Spin-polarized electrons in a Landau level at ν = 4/9 with V₁ and V₅ repulsion: bounds in the thermodynamic limit

Spin-polarized electrons are restricted to a Landau level of the infinite plane, at filling ν = 4/9. Pairs of relative angular momentum m have the energies V₁ = 1, V₃ = 0 and V₅ = 0.5, and the others none. The magnetic length is 1. Bound e, the least energy per particle of a translation-invariant state.

Bounds are rounded outwards (lower ones down, upper ones up). Gaps come from the printed numbers.

Uniform Hartree–Fock has e₀ = 2ν Σ V_m = 4/3. Fourier components b_G of the local filling add Σ b_G² U(G)/(2ν), where U = 4 Σ V_m L_m(G²) exp(−G²/2) = (6 − 14 G² + 10 G⁴ − (10/3) G⁶ + (5/12) G⁸ − (1/60) G¹⁰) exp(−G²/2). These periodic states (the crystals are triangular), averaged over translations, bound e from above. Each shows its first shells with |b_G| > 0.002, with U at the unrounded G, and r collects the other shells and the rounding.
Stripes of wave number 2.1, G ≈ 2.10, 4.20, 6.30: e₀ + (9/8)·[2·0.313²·(−1.913) + 2·0.054²·(−0.524) + 2·0.092²·(−0.002) + r] ≤ 0.907, with r ≈ −0.0012.
Electron crystal, G ≈ 1.80, 3.11, 3.59: e₀ + (9/8)·[6·0.197²·(−1.534) + 6·0.045²·0.204 + 6·0.010²·(−0.129) + r] ≤ 0.933, with r ≈ −0.0016.
Two-electron bubbles, G ≈ 1.27, 2.20, 2.54: e₀ + (9/8)·[6·0.177²·(−0.855) + 6·0.027²·(−1.873) + 6·0.055²·(−1.099) + r] ≤ 1.121, with r ≈ −7×10⁻⁶.
Three-electron bubbles, G ≈ 1.04, 1.80, 2.07: e₀ + (9/8)·[6·0.173²·(−0.644) + 6·0.036²·(−1.534) + 6·0.058²·(−1.907) + r] ≤ 1.132, with r ≈ −0.0135.

The pair projector on m has the Fourier transform 4π L_m(q²) exp(−q²/2), with Laguerre's L_m. A positive-definite interaction costs at least its Hartree energy less its self-energy, which for that projector is ν − (−1)^m per particle. Pairs with even m don't occur, so their energies can be changed freely, and the others can be lowered. So use any pair energies w_m with w_m ≤ V_m for odd m and P(x) = Σ w_m L_m(x) ≥ 0 for x = q² ≥ 0. Then e ≥ −(5/9) Σ_even w_m + (13/9) Σ_odd w_m.

The table gives the best such bound, with w_m to six places, as more m are used. It also describes the dual optimum (uncertified): the rings where P = 0, which carry all its structure factor, and its pairs per particle in each channel, which would be 8/9 without correlations.
m ≤ | e ≥ | gap | first rings, q | pairs, m = 1, 3, … | time
0 | 0.000 | 213% | – | – | 7 ms
2 | 0.000 | 213% | – | – | 0.1 s
4 | 0.000 | 213% | – | – | 0.1 s
6 | 0.000 | 213% | – | – | 0.1 s
8 | 0.000 | 213% | – | – | 0.1 s
12 | 0.000 | 213% | – | – | 0.1 s
20 | 0.007 | 211% | 1.32, 1.67, 2.12 | 0, 2.23, 0.01, 0.11 | 0.6 s
32 | 0.010 | 211% | 1.29, 1.71, 2.12 | 0, 2.24, 0.02, 0.04 | 1 s
So 0.010 ≤ e ≤ 0.907, with the lower bound from the row m ≤ 32, whose own certificate isn't printed. Gaps are shares of e₀ − 0.907 ≈ 0.426, and include the trial state's error.

Other fillings, with m ≤ 20:
ν | e ≥ | e ≤ | best state tried
1/6 | 0.000 | 0.073 | electron crystal
1/4 | 0.000 | 0.310 | stripes of wave number 2.1
1/3 | 0.000 | 0.535 | stripes of wave number 2.1
2/5 | 0.000 | 0.751 | stripes of wave number 2.1
1/2 | 0.295 | 1.089 | electron crystal